# A lower bound for every wave function made of electron pairs in fixed orbitals: 4 electrons in 4 orbitals of formaldonitrone

Formaldonitrone (CH₃NO, SMILES C=[NH+][O-]). Bond lengths in Å: C–N 1.29; N–O 1.24; C–H5 1.07. We keep 4 electrons in 4 localized RHF/6-31G* orbitals, and freeze the other 20. Filled in the mean field: 1 = σ(C–H5), 2 = π(C–N). Empty: 3 = π*(C–N–O), 4 = σ*(C–H5).

H = Σ h_pq E_pq + ½ Σ (pq|rs) (E_pq E_rs − δ_qr E_ps), where E_pq = a†_p↑ a_q↑ + a†_p↓ a_q↓. It is defined by these rounded integrals, in units of 10 millihartree, with h_pq = h_qp and (pq|rs) = (qp|rs) = (rs|pq). Any others are zero.
h11 = −219, h22 = −177, h33 = −138, h44 = −125, h14 = −15, h23 = −12
(11|11) = 71, (11|22) = 37, (11|33) = 38, (11|44) = 65, (22|22) = 51, (22|33) = 48, (22|44) = 37, (33|33) = 49, (33|44) = 38, (44|44) = 65
(12|12) = 2, (13|13) = 2, (14|14) = 16, (23|23) = 14, (24|24) = 1, (34|34) = 2
(11|14) = 1, (11|23) = 9, (22|14) = 8, (22|23) = −5, (33|14) = 8, (33|23) = −4, (44|14) = −1, (44|23) = 9
(12|13) = 2, (12|24) = 1, (12|34) = 1, (13|24) = 1, (13|34) = 2, (14|23) = 3, (24|34) = 1

Proved bounds are rounded outwards, the gaps between them come from the printed numbers, and a number after “at most” is rounded up. Means, estimates and other approximate numbers below are rounded one at a time, so a list of them can miss its exact total in the last digit, and one that shows as zero may just be small.

Let E be the lowest energy of 4 electrons among states in which each of these orbitals is either empty or doubly occupied (seniority zero). They include perfect pairing, the antisymmetrized geminal power and pair coupled cluster in these orbitals, so a lower bound on E limits the expectation value of H in any of those wave functions.

## Pairs as hard-core bosons

Let b_p = a_p↓ a_p↑ and N_p = b_p†b_p, which is 0 or 1. The b of different orbitals commute, and b_p b_p† = 1 − N_p. On these states
H = Σ_p (2 h_pp + (pp|pp)) N_p + Σ_{p<q} (4 (pp|qq) − 2 K_pq) N_p N_q + Σ_{p<q} K_pq (b_p†b_q + b_q†b_p),
with K_pq = (pq|pq). Count departures from the mean-field state Φ by x_i = 1 − N_i for its filled orbitals and x_a = N_a for its empty ones. Then the first two sums are
D = −526 + 223 x1 + 159 x2 + 85 x3 + 189 x4 + 144 x1x2 − 148 x1x3 − 228 x1x4 − 164 x2x3 − 146 x2x4 + 148 x3x4

## A trial state

Moving a pair from i to a raises D by some Δ. If that were the only excitation, it would have the amplitude −t, with t = K/(Δ/2 + √(Δ²/4 + K²)), and would lower the energy by K t. These are the main ones.

| i → a | K | Δ | t | K t |
| --- | --- | --- | --- | --- |
| 1 → 3 | 2 | 160 | 0.012 | 0.02 |
| 1 → 4 | 16 | 184 | 0.086 | 1.38 |
| 2 → 3 | 14 | 80 | 0.170 | 2.38 |
| 2 → 4 | 1 | 202 | 0.00495 | 0.00 |

Tuning the amplitudes numerically for the lowest energy gives
ψ = exp(−0.01 b3†b1 − 0.09 b4†b1 − 0.17 b3†b2) Φ.
Summing exactly over its 5 configurations gives ⟨x⟩ ≈ (0.008, 0.028, 0.028, 0.008). D has the mean −522.259 and the hops −7.511, both rounded up, so E ≤ −529.77.

## A nearly linear bound on D

The squares will need a positive multiple of each x, so first get rid of most of D's products. They are large, but they are nearly those of the square of the total charge. With y_i = −x_i and y_a = x_a, the sum Σ y is zero, so we may subtract (Σ λ_p y_p)(Σ y). That takes λ_p + λ_q from the coefficient of each y_p y_q, and λ_p from that of x_p, as x² = x. If every y_p y_q had the same coefficient, taking each λ to be half of it would remove them all. In general we tune the λ numerically for the best final bound, together with the bounds on the products that remain. That tuning allows the square of any combination of the b, or of the b†, and not only the simpler squares in the next section. Tuning the λ, with general squares and nothing rounded, reaches a lower bound of about −529.79 (computed, not proved). With
λ = (89, 55, 59, 91),
D = −526 + 134 x1 + 104 x2 + 26 x3 + 98 x4 − 48 x1x4 − 50 x2x3 − 2 x3x4
Drop the positive products. Bound each negative one by its own x, using x_p (1 − x_q) ≥ 0:
−48 x1x4 ≥ −48 x4, −50 x2x3 ≥ −50 x2, −2 x3x4 ≥ −2 x4
That leaves
D ≥ −526 + 134 x1 + 54 x2 + 26 x3 + 48 x4

## Squares that vanish to first order

To first order in its amplitudes, a state like ψ is annihilated by B_i = b_i† + Σ_a t_ia b_a† and by B_a = b_a + Σ_i t_ia b_i. Subtract Σ z_p B_p†B_p from H. That removes the hop between i and a exactly if t_ia = K_ia/(z_i + z_a). The squares of the B also contain z_p x_p + r_p (1 − x_p), where r_p = Σ_q z_q t_pq², which we round up, and the r are what lowers the bound. A hop c between two filled or two empty orbitals becomes a square when |c| (x_p + x_q) is added, so that is taken from the x too. The z should be as large as all this allows. Subtracting μ Σ y trades the filled orbitals' coefficients against the empty ones'. The numerically tuned value μ = −14 leaves room for
z = (118.6, 39.3, 39.4, 61.1)
B1 = b1† + (2/158) b3† + (16/179.7) b4†
B2 = b2† + (14/78.7) b3† + (1/100.4) b4†
B3 = b3 + (2/158) b1 + (14/78.7) b2
B4 = b4 + (16/179.7) b1 + (1/100.4) b2

The squares' cross terms also change the hops between two filled or two empty orbitals, to c = K_pq − Σ_s z_s t_ps t_qs. The table below adds up their unrounded sizes for each orbital, and rounds up. The c are about
1.86 for 1–2, 1.80 for 3–4

| orbital | coefficient of x, with μ | z | r | sizes of its leftover hops | what is left |
| --- | --- | --- | --- | --- | --- |
| 1 | 120 | 118.6 | 0.491 | 1.86 | 0.031 |
| 2 | 40 | 39.3 | 1.253 | 1.86 | 0.093 |
| 3 | 40 | 39.4 | 1.263 | 1.8 | 0.063 |
| 4 | 62 | 61.1 | 0.945 | 1.8 | 0.045 |

No leftover is negative. Hence E ≥ −526 − 0.491 − 1.253 − 1.263 − 0.945 = −529.952.

The lower bound is at most 0.19 below the upper bound. Evaluating each nonnegative part in ψ shows where that slack lies.

| part | slack |
| --- | --- |
| the squares for the filled orbitals | 0.01 |
| the squares for the empty orbitals | 0.01 |
| the squares for the leftover hops | 0.14 |
| the products that were dropped or bounded | 0.02 |
| the leftover terms in x, and rounding | 0.01 |

## Putting the other hops to work

A hop K between two filled or two empty orbitals was paid for by the plain square of b_p + b_q or its adjoint, which doesn't vanish on ψ. Use the square of B_p + B_q instead. It pays for part of the main hops as well, and should win back up to about K Σ_s (t_ps + t_qs)².

| hop | K | estimated gain |
| --- | --- | --- |
| 1–2 | 2 | 0.09 |
| 3–4 | 2 | 0.09 |

Do this for 1–2 and 3–4. So subtract Σ Z_pq B_p†B_q, where the matrix Z has z on its diagonal and these K off it, and is positive definite. The amplitudes must now solve Σ_j Z_ij t_ja + Σ_b t_ib Z_ba = K_ia, and r_p = Σ t_pq Z_qs t_sp. With μ = −14, take
z = (120.3, 41, 41, 62.7)
B1 = b1† + 0.0092 b3† + 0.0873 b4†
B2 = b2† + 0.1704 b3† + 0.0047 b4†
B3 = b3 + 0.0092 b1 + 0.1704 b2
B4 = b4 + 0.0873 b1 + 0.0047 b2

The squares' cross terms also change the hops between two filled or two empty orbitals, to c = K_pq − Z_pq − Σ t_ps Z_su t_uq. The table below adds up their unrounded sizes for each orbital, and rounds up. The c are about
−0.12 for 1–2, −0.16 for 3–4

| orbital | coefficient of x, with μ | z | r | sizes of its leftover hops | what is left |
| --- | --- | --- | --- | --- | --- |
| 1 | 120 | 120.3 | 0.485 | 0.12 | 0.065 |
| 2 | 40 | 41 | 1.196 | 0.12 | 0.076 |
| 3 | 40 | 41 | 1.207 | 0.16 | 0.047 |
| 4 | 62 | 62.7 | 0.92 | 0.16 | 0.06 |

No leftover is negative. Rounding the amplitudes leaves hops between filled and empty orbitals whose sizes add up to at most 0.008. Hence E ≥ −526 − 0.485 − 1.196 − 1.207 − 0.92 − 0.008 = −529.816.

The lower bound is at most 0.05 below the upper bound. Evaluating each nonnegative part in ψ shows where that slack lies.

| part | slack |
| --- | --- |
| the squares for the filled orbitals | 0.00 |
| the squares for the empty orbitals | 0.00 |
| the squares for the leftover hops | 0.01 |
| the products that were dropped or bounded | 0.02 |
| the leftover terms in x, and rounding | 0.02 |

## Testing a natural-orbital functional

Piris's functional PNOF7 prescribes the means of x_p x_q and b_p†b_q directly, without a wave function. Pair the orbitals as 1–4 and 2–3, and let φ_p = √(⟨x_p⟩(1 − ⟨x_p⟩)). The two orbitals of a pair are excited together, with ⟨b_i†b_a⟩ = −φ_i. Orbitals of different pairs are excited independently, and yet have ⟨b_p†b_q⟩ = −φ_p φ_q. With ⟨x⟩ = 0.009 and 0.03 for the pairs, which is near its minimum, and 0 for any other orbital, its energy is about −529.97. That is below the bound, so no paired state has these means, and some part of the proof must be negative for them.

| part | value for PNOF7 |
| --- | --- |
| the squares for the filled orbitals | −0.11 |
| the squares for the empty orbitals | −0.10 |
| the squares for the leftover hops | 0.02 |
| the products that were dropped or bounded | 0.02 |
| the leftover terms in x, and rounding | 0.02 |

## Is the true ground state paired?

Now allow any state, and let E′ be the lowest energy of all. Diagonalizing numerically gives E′ ≈ −529.967. That is below the lower bound on E, which suggests that the answer is no, but isn't a proof.

H is small enough to diagonalize numerically, so we use the ground state and its energy to choose a short trial state, allowing up to six configurations and 20 determinants in all. For an upper bound, mix these configurations, where |2↑↓0⟩ means a†_1↑ a†_1↓ a†_2↑ a†_3↓ acting on the vacuum, and so on:
φ1 = |2200⟩
φ2 = |2020⟩
φ3 = |0202⟩
φ4 = |↑↑↓↓⟩ − 2|↑↓↑↓⟩ + |↑↓↓↑⟩ + |↓↑↑↓⟩ − 2|↓↑↓↑⟩ + |↓↓↑↑⟩
φ5 = |0022⟩
φ6 = |2↑↓0⟩ − |2↓↑0⟩
The determinant |2200⟩ has the energy −2·219 − 2·177 + 71 + 51 + 4·37 − 2·2 = −526. By the Slater–Condon rules, the lower triangle of ⟨φi|H + 526|φj⟩ is
φ1: 0
φ2: 14, 80
φ3: 16, 0, 184
φ4: 18, 12, 12, 1728
φ5: 0, 16, 14, 18, 262
φ6: −2, 0, 0, 6, 0, 104
Take ψ′ = 100 φ1 − 17 φ2 − 9 φ3 − φ4 + 2 φ5 + 2 φ6. Then ⟨ψ′|H + 526|ψ′⟩ = −40648 and ⟨ψ′|ψ′⟩ = 10394, so E′ ≤ −526 − 40648/10394 ≤ −529.91.

That is below the bound on E, so every paired wave function in these orbitals misses the true energy by at least 0.09.

## Result

So, rounding outwards, −529.82 ≤ E ≤ −529.77 is proved for this Hamiltonian. The window is 0.05 wide (about 0.50 millihartree), against the 3.77 by which the upper bound lies below the mean-field determinant. Diagonalizing in floating point gives E ≈ −529.78, which isn't part of the proof.

# The same method for 4 electrons in 4 orbitals of formaldonitrone with its C–H5 bond stretched to 1.65 Å

Formaldonitrone (CH₃NO, SMILES C=[NH+][O-]), with its C–H5 bond stretched from 1.07 to 1.65 Å. Bond lengths in Å: C–N 1.29; N–O 1.24. We keep 4 electrons in 4 localized RHF/6-31G* orbitals, and freeze the other 20. Filled in the mean field: 1 = σ(C–H5), 2 = π(C–N). Empty: 3 = π*(C–N–O), 4 = σ*(C–H5).

H = Σ h_pq E_pq + ½ Σ (pq|rs) (E_pq E_rs − δ_qr E_ps), where E_pq = a†_p↑ a_q↑ + a†_p↓ a_q↓. It is defined by these rounded integrals, in units of 10 millihartree, with h_pq = h_qp and (pq|rs) = (qp|rs) = (rs|pq). Any others are zero.
h11 = −172, h22 = −169, h33 = −129, h44 = −136, h14 = −19, h23 = −8
(11|11) = 54, (11|22) = 33, (11|33) = 33, (11|44) = 53, (22|22) = 52, (22|33) = 49, (22|44) = 34, (33|33) = 50, (33|44) = 34, (44|44) = 56
(12|12) = 1, (13|13) = 2, (14|14) = 16, (23|23) = 14, (24|24) = 1, (34|34) = 1
(11|14) = 1, (11|23) = 7, (22|14) = 9, (22|23) = −5, (33|14) = 10, (33|23) = −4, (44|23) = 7
(12|13) = 1, (12|24) = 1, (12|34) = 1, (13|24) = 1, (13|34) = 1, (14|23) = 3, (24|34) = 1

Let E be the lowest energy of 4 electrons among states in which each of these orbitals is either empty or doubly occupied (seniority zero).

## Pairs as hard-core bosons

On these states
H = Σ_p (2 h_pp + (pp|pp)) N_p + Σ_{p<q} (4 (pp|qq) − 2 K_pq) N_p N_q + Σ_{p<q} K_pq (b_p†b_q + b_q†b_p),
with K_pq = (pq|pq). Count departures from the mean-field state Φ by x_i = 1 − N_i for its filled orbitals and x_a = N_a for its empty ones. Then the first two sums are
D = −446 + 160 x1 + 156 x2 + 88 x3 + 98 x4 + 130 x1x2 − 128 x1x3 − 180 x1x4 − 168 x2x3 − 134 x2x4 + 134 x3x4

## A trial state

| i → a | K | Δ | t | K t |
| --- | --- | --- | --- | --- |
| 1 → 3 | 2 | 120 | 0.017 | 0.03 |
| 1 → 4 | 16 | 78 | 0.197 | 3.15 |
| 2 → 3 | 14 | 76 | 0.1784 | 2.50 |
| 2 → 4 | 1 | 120 | 0.008 | 0.01 |

Tuning the amplitudes numerically for the lowest energy gives
ψ = exp(−0.01 b3†b1 − 0.2 b4†b1 − 0.18 b3†b2 − 0.01 b4†b2) Φ.
Summing exactly over its 6 configurations gives ⟨x⟩ ≈ (0.039, 0.031, 0.031, 0.039). D has the mean −440.59 and the hops −11.07, both rounded up, so E ≤ −451.66.

## A nearly linear bound on D

With y_i = −x_i and y_a = x_a, the sum Σ y is zero, so we may subtract (Σ λ_p y_p)(Σ y). Tuning the λ, with general squares and nothing rounded, reaches a lower bound of about −451.69 (computed, not proved). With
λ = (67, 63, 63, 71),
D = −446 + 93 x1 + 93 x2 + 25 x3 + 27 x4 + 2 x1x3 − 42 x1x4 − 42 x2x3
Keep each positive product k_ia x_i x_a whose filled and empty orbitals are joined by a hop, and drop the other positive products. Bound each negative one by its own x, using x_p (1 − x_q) ≥ 0:
−42 x1x4 ≥ −20 x1 − 22 x4, −42 x2x3 ≥ −22 x2 − 20 x3
That leaves
D ≥ −446 + 73 x1 + 71 x2 + 5 x3 + 5 x4 + 2 x1x3

## Squares that vanish to first order

Subtract Σ z_p B_p†B_p from H. Subtract the square of b_i†b_a + t_ia too, with the weight k_ia, which uses up a kept product and costs k_ia t_ia². That removes the hop between i and a exactly if t_ia = K_ia/(z_i + z_a + k_ia). The numerically tuned value μ = −33 leaves room for
z = (40.8, 38.5, 38.5, 38.9)
B1 = b1† + (2/81.3) b3† + (16/79.7) b4†
B2 = b2† + (14/77) b3† + (1/77.4) b4†
B3 = b3 + (2/81.3) b1 + (14/77) b2
B4 = b4 + (16/79.7) b1 + (1/77.4) b2

The squares' cross terms also change the hops between two filled or two empty orbitals, to c = K_pq − Σ_s z_s t_ps t_qs. The table below adds up their unrounded sizes for each orbital, and rounds up. The c are about
0.73 for 1–2, 0.71 for 3–4

| orbital | coefficient of x, with μ | z | r | sizes of its leftover hops | what is left |
| --- | --- | --- | --- | --- | --- |
| 1 | 40 | 40.8 | 1.592 | 0.73 | 0.062 |
| 2 | 38 | 38.5 | 1.28 | 0.73 | 0.05 |
| 3 | 38 | 38.5 | 1.298 | 0.71 | 0.088 |
| 4 | 38 | 38.9 | 1.651 | 0.71 | 0.041 |

No leftover is negative. The terms k t² add up to at most 0.002. Hence E ≥ −446 − 1.592 − 1.28 − 1.298 − 1.651 − 0.002 = −451.823.

The lower bound is at most 0.17 below the upper bound.

| part | slack |
| --- | --- |
| the squares for the filled orbitals | 0.01 |
| the squares for the empty orbitals | 0.01 |
| the squares for the leftover hops | 0.11 |
| the squares of the b_i†b_a + t | 0.00 |
| the products that were dropped or bounded | 0.01 |
| the leftover terms in x, and rounding | 0.01 |
| rounding of the total and of the rows above | 0.02 |

## Putting the other hops to work

A hop K between two filled or two empty orbitals was paid for by the plain square of b_p + b_q or its adjoint, which doesn't vanish on ψ. Use the square of B_p + B_q instead.

| hop | K | estimated gain |
| --- | --- | --- |
| 1–2 | 1 | 0.09 |
| 3–4 | 1 | 0.09 |

Do this for 1–2 and 3–4. So subtract Σ Z_pq B_p†B_q, where the matrix Z has z on its diagonal and these K off it, and is positive definite. The amplitudes must now solve Σ_j Z_ij t_ja + Σ_b t_ib Z_ba + k_ia t_ia = K_ia, and r_p = Σ t_pq Z_qs t_sp. With μ = −33, take
z = (41.3, 39, 39, 39.3)
B1 = b1† + 0.0197 b3† + 0.1982 b4†
B2 = b2† + 0.1791 b3† + 0.008 b4†
B3 = b3 + 0.0197 b1 + 0.1791 b2
B4 = b4 + 0.1982 b1 + 0.008 b2

The squares' cross terms also change the hops between two filled or two empty orbitals, to c = K_pq − Z_pq − Σ t_ps Z_su t_uq. The table below adds up their unrounded sizes for each orbital, and rounds up. The c are about
−0.24 for 1–2, −0.25 for 3–4

| orbital | coefficient of x, with μ | z | r | sizes of its leftover hops | what is left |
| --- | --- | --- | --- | --- | --- |
| 1 | 40 | 41.3 | 1.567 | 0.24 | 0.027 |
| 2 | 38 | 39 | 1.257 | 0.24 | 0.017 |
| 3 | 38 | 39 | 1.275 | 0.26 | 0.015 |
| 4 | 38 | 39.3 | 1.629 | 0.26 | 0.069 |

No leftover is negative. Rounding the amplitudes leaves hops between filled and empty orbitals whose sizes add up to at most 0.011. The terms k t² add up to at most 0.001. Hence E ≥ −446 − 1.567 − 1.257 − 1.275 − 1.629 − 0.011 − 0.001 = −451.74.

The lower bound is at most 0.08 below the upper bound.

| part | slack |
| --- | --- |
| the squares for the filled orbitals | 0.01 |
| the squares for the empty orbitals | 0.01 |
| the squares for the leftover hops | 0.03 |
| the squares of the b_i†b_a + t | 0.00 |
| the products that were dropped or bounded | 0.01 |
| the leftover terms in x, and rounding | 0.02 |

## Testing a natural-orbital functional

Piris's functional PNOF7 prescribes the means of x_p x_q and b_p†b_q directly, without a wave function. Pair the orbitals as 1–4 and 2–3, and let φ_p = √(⟨x_p⟩(1 − ⟨x_p⟩)). With ⟨x⟩ = 0.041 and 0.035 for the pairs, which is near its minimum, and 0 for any other orbital, its energy is about −451.99. That is below the bound, so no paired state has these means, and some part of the proof must be negative for them.

| part | value for PNOF7 |
| --- | --- |
| the squares for the filled orbitals | −0.18 |
| the squares for the empty orbitals | −0.17 |
| the squares for the leftover hops | 0.07 |
| the squares of the b_i†b_a + t | 0.00 |
| the products that were dropped or bounded | 0.00 |
| the leftover terms in x, and rounding | 0.02 |
| rounding of the total and of the rows above | 0.01 |

## Is the true ground state paired?

Now allow any state, and let E′ be the lowest energy of all. Diagonalizing numerically gives E′ ≈ −451.886. That is below the lower bound on E, which suggests that the answer is no, but isn't a proof.

H is small enough to diagonalize numerically, so we use the ground state and its energy to choose a short trial state, allowing up to six configurations and 20 determinants in all. For an upper bound, mix these configurations, where |2200⟩ means a†_1↑ a†_1↓ a†_2↑ a†_2↓ acting on the vacuum, and so on:
φ1 = |2200⟩
φ2 = |0202⟩
φ3 = |2020⟩
φ4 = |↑↓↑↓⟩ − |↑↓↓↑⟩ − |↓↑↑↓⟩ + |↓↑↓↑⟩
φ5 = |0022⟩
The determinant |2200⟩ has the energy −2·172 − 2·169 + 54 + 52 + 4·33 − 2·1 = −446. By the Slater–Condon rules, the lower triangle of ⟨φi|H + 446|φj⟩ is
φ1: 0
φ2: 16, 78
φ3: 14, 0, 76
φ4: −8, −2, −2, 246
φ5: 0, 14, 16, −8, 156
Take ψ′ = 100 φ1 − 20 φ2 − 18 φ3 + 3 φ4 + 4 φ5. Then ⟨ψ′|H + 446|ψ′⟩ = −62946 and ⟨ψ′|ψ′⟩ = 10776, so E′ ≤ −446 − 62946/10776 ≤ −451.84.

That is below the bound on E, so every paired wave function in these orbitals misses the true energy by at least 0.1.

## Result

So −451.74 ≤ E ≤ −451.66 is proved for this Hamiltonian. The window is 0.08 wide (about 0.80 millihartree), against the 5.66 by which the upper bound lies below the mean-field determinant. Diagonalizing in floating point gives E ≈ −451.67, which isn't part of the proof.

# The same method for 4 electrons in 4 orbitals of formaldonitrone with its C–H5 bond stretched to 2.35 Å

Formaldonitrone (CH₃NO, SMILES C=[NH+][O-]), with its C–H5 bond stretched from 1.07 to 2.35 Å. Bond lengths in Å: C–N 1.29; N–O 1.24. We keep 4 electrons in 4 localized RHF/6-31G* orbitals, and freeze the other 20. Filled in the mean field: 1 = σ(C–H5), 2 = π(C–N). Empty: 3 = π*(C–N–O), 4 = σ*(C–H5).

H = Σ h_pq E_pq + ½ Σ (pq|rs) (E_pq E_rs − δ_qr E_ps), where E_pq = a†_p↑ a_q↑ + a†_p↓ a_q↓. It is defined by these rounded integrals, in units of 10 millihartree, with h_pq = h_qp and (pq|rs) = (qp|rs) = (rs|pq). Any others are zero.
h11 = −142, h22 = −164, h33 = −123, h44 = −131, h14 = −22, h23 = −5
(11|11) = 43, (11|22) = 29, (11|33) = 29, (11|44) = 45, (22|22) = 52, (22|33) = 49, (22|44) = 31, (33|33) = 50, (33|44) = 32, (44|44) = 49
(12|12) = 1, (13|13) = 1, (14|14) = 18, (23|23) = 14, (24|24) = 1, (34|34) = 1
(11|14) = 1, (11|23) = 6, (22|14) = 11, (22|23) = −5, (33|14) = 11, (33|23) = −3, (44|23) = 6
(12|13) = 1, (12|24) = 1, (12|34) = 1, (13|24) = 1, (13|34) = 1, (14|23) = 4, (24|34) = 1

Let E be the lowest energy of 4 electrons among states in which each of these orbitals is either empty or doubly occupied (seniority zero).

## Pairs as hard-core bosons

On these states
H = Σ_p (2 h_pp + (pp|pp)) N_p + Σ_{p<q} (4 (pp|qq) − 2 K_pq) N_p N_q + Σ_{p<q} K_pq (b_p†b_q + b_q†b_p),
with K_pq = (pq|pq). Count departures from the mean-field state Φ by x_i = 1 − N_i for its filled orbitals and x_a = N_a for its empty ones. Then the first two sums are
D = −403 + 127 x1 + 162 x2 + 86 x3 + 53 x4 + 114 x1x2 − 114 x1x3 − 144 x1x4 − 168 x2x3 − 122 x2x4 + 126 x3x4

## A trial state

| i → a | K | Δ | t | K t |
| --- | --- | --- | --- | --- |
| 1 → 3 | 1 | 99 | 0.010 | 0.01 |
| 1 → 4 | 18 | 36 | 0.4142 | 7.46 |
| 2 → 3 | 14 | 80 | 0.170 | 2.38 |
| 2 → 4 | 1 | 93 | 0.011 | 0.01 |

Tuning the amplitudes numerically for the lowest energy gives
ψ = exp(−0.41 b4†b1 − 0.17 b3†b2) Φ.
Summing exactly over its 4 configurations gives ⟨x⟩ ≈ (0.144, 0.028, 0.028, 0.144). D has the mean −395.55 and the hops −17.26, both rounded up, so E ≤ −412.81.

## A nearly linear bound on D

With y_i = −x_i and y_a = x_a, the sum Σ y is zero, so we may subtract (Σ λ_p y_p)(Σ y). Tuning the λ, with general squares and nothing rounded, reaches a lower bound of about −412.84 (computed, not proved). With
λ = (49, 65, 67, 59),
D = −403 + 78 x1 + 97 x2 + 19 x3 − 6 x4 + 2 x1x3 − 36 x1x4 − 36 x2x3 + 2 x2x4
Keep each positive product k_ia x_i x_a whose filled and empty orbitals are joined by a hop, and drop the other positive products. Bound each negative one by its own x, using x_p (1 − x_q) ≥ 0:
−36 x1x4 ≥ −19 x1 − 17 x4, −36 x2x3 ≥ −16 x2 − 20 x3
That leaves
D ≥ −403 + 59 x1 + 81 x2 − x3 − 23 x4 + 2 x1x3 + 2 x2x4

## Squares that vanish to first order

Subtract Σ z_p B_p†B_p from H. Subtract the square of b_i†b_a + t_ia too, with the weight k_ia, which uses up a kept product and costs k_ia t_ia². That removes the hop between i and a exactly if t_ia = K_ia/(z_i + z_a + k_ia). The numerically tuned value μ = −41 leaves room for
z = (21, 40.4, 40.4, 21)
B1 = b1† + (1/63.4) b3† + (18/42) b4†
B2 = b2† + (14/80.8) b3† + (1/63.4) b4†
B3 = b3 + (1/63.4) b1 + (14/80.8) b2
B4 = b4 + (18/42) b1 + (1/63.4) b2

The squares' cross terms also change the hops between two filled or two empty orbitals, to c = K_pq − Σ_s z_s t_ps t_qs. The table below adds up their unrounded sizes for each orbital, and rounds up. The c are about
0.75 for 1–2, 0.75 for 3–4

| orbital | coefficient of x, with μ | z | r | sizes of its leftover hops | what is left |
| --- | --- | --- | --- | --- | --- |
| 1 | 18 | 21 | 3.868 | 0.75 | 0.118 |
| 2 | 40 | 40.4 | 1.219 | 0.75 | 0.069 |
| 3 | 40 | 40.4 | 1.219 | 0.75 | 0.069 |
| 4 | 18 | 21 | 3.868 | 0.75 | 0.118 |

No leftover is negative. The terms k t² add up to at most 0.001. Hence E ≥ −403 − 3.868 − 1.219 − 1.219 − 3.868 − 0.001 = −413.175.

The lower bound is at most 0.37 below the upper bound.

| part | slack |
| --- | --- |
| the squares for the filled orbitals | 0.02 |
| the squares for the empty orbitals | 0.02 |
| the squares for the leftover hops | 0.26 |
| the squares of the b_i†b_a + t | 0.02 |
| the products that were dropped or bounded | 0.00 |
| the leftover terms in x, and rounding | 0.04 |
| rounding of the total and of the rows above | 0.01 |

## Putting the other hops to work

A hop K between two filled or two empty orbitals was paid for by the plain square of b_p + b_q or its adjoint, which doesn't vanish on ψ. Use the square of B_p + B_q instead.

| hop | K | estimated gain |
| --- | --- | --- |
| 1–2 | 1 | 0.23 |
| 3–4 | 1 | 0.23 |

Do this for 1–2 and 3–4. So subtract Σ Z_pq B_p†B_q, where the matrix Z has z on its diagonal and these K off it, and is positive definite. The amplitudes must now solve Σ_j Z_ij t_ja + Σ_b t_ib Z_ba + k_ia t_ia = K_ia, and r_p = Σ t_pq Z_qs t_sp. With μ = −41, take
z = (21.5, 41, 41, 21.5)
B1 = b1† + 0.0064 b3† + 0.4183 b4†
B2 = b2† + 0.1706 b3† + 0.0064 b4†
B3 = b3 + 0.0064 b1 + 0.1706 b2
B4 = b4 + 0.4183 b1 + 0.0064 b2

The squares' cross terms also change the hops between two filled or two empty orbitals, to c = K_pq − Z_pq − Σ t_ps Z_su t_uq. The table below adds up their unrounded sizes for each orbital, and rounds up. The c are about
−0.17 for 1–2, −0.17 for 3–4

| orbital | coefficient of x, with μ | z | r | sizes of its leftover hops | what is left |
| --- | --- | --- | --- | --- | --- |
| 1 | 18 | 21.5 | 3.769 | 0.18 | 0.089 |
| 2 | 40 | 41 | 1.197 | 0.18 | 0.017 |
| 3 | 40 | 41 | 1.197 | 0.18 | 0.017 |
| 4 | 18 | 21.5 | 3.769 | 0.18 | 0.089 |

No leftover is negative. Rounding the amplitudes leaves hops between filled and empty orbitals whose sizes add up to at most 0.006. The terms k t² add up to at most 0.001. Hence E ≥ −403 − 3.769 − 1.197 − 1.197 − 3.769 − 0.006 − 0.001 = −412.939.

The lower bound is at most 0.13 below the upper bound.

| part | slack |
| --- | --- |
| the squares for the filled orbitals | 0.00 |
| the squares for the empty orbitals | 0.00 |
| the squares for the leftover hops | 0.06 |
| the squares of the b_i†b_a + t | 0.02 |
| the products that were dropped or bounded | 0.00 |
| the leftover terms in x, and rounding | 0.04 |
| rounding of the total and of the rows above | 0.01 |

## Testing a natural-orbital functional

Piris's functional PNOF7 prescribes the means of x_p x_q and b_p†b_q directly, without a wave function. Pair the orbitals as 1–4 and 2–3, and let φ_p = √(⟨x_p⟩(1 − ⟨x_p⟩)). With ⟨x⟩ = 0.153 and 0.033 for the pairs, which is near its minimum, and 0 for any other orbital, its energy is about −413.31. That is below the bound, so no paired state has these means, and some part of the proof must be negative for them.

| part | value for PNOF7 |
| --- | --- |
| the squares for the filled orbitals | −0.27 |
| the squares for the empty orbitals | −0.27 |
| the squares for the leftover hops | 0.11 |
| the squares of the b_i†b_a + t | 0.02 |
| the products that were dropped or bounded | 0.00 |
| the leftover terms in x, and rounding | 0.04 |

## Is the true ground state paired?

Now allow any state, and let E′ be the lowest energy of all. Diagonalizing numerically gives E′ ≈ −413.115. That is below the lower bound on E, which suggests that the answer is no, but isn't a proof.

H is small enough to diagonalize numerically, so we use the ground state and its energy to choose a short trial state, allowing up to six configurations and 20 determinants in all. For an upper bound, mix these configurations, where |2200⟩ means a†_1↑ a†_1↓ a†_2↑ a†_2↓ acting on the vacuum, and so on:
φ1 = |2200⟩
φ2 = |0202⟩
φ3 = |2020⟩
φ4 = |0022⟩
φ5 = |↑↓↑↓⟩ − |↑↓↓↑⟩ − |↓↑↑↓⟩ + |↓↑↓↑⟩
The determinant |2200⟩ has the energy −2·142 − 2·164 + 43 + 52 + 4·29 − 2·1 = −403. By the Slater–Condon rules, the lower triangle of ⟨φi|H + 403|φj⟩ is
φ1: 0
φ2: 18, 36
φ3: 14, 0, 80
φ4: 0, 14, 18, 120
φ5: −10, −4, −4, −10, 172
Take ψ′ = 100 φ1 − 41 φ2 − 17 φ3 + 7 φ4 + 4 φ5. Then ⟨ψ′|H + 403|ψ′⟩ = −121956 and ⟨ψ′|ψ′⟩ = 12083, so E′ ≤ −403 − 121956/12083 ≤ −413.09.

That is below the bound on E, so every paired wave function in these orbitals misses the true energy by at least 0.15.

## Result

So, rounding outwards, −412.94 ≤ E ≤ −412.81 is proved for this Hamiltonian. The window is 0.13 wide (about 1.3 millihartree), against the 9.81 by which the upper bound lies below the mean-field determinant. Diagonalizing in floating point gives E ≈ −412.82, which isn't part of the proof.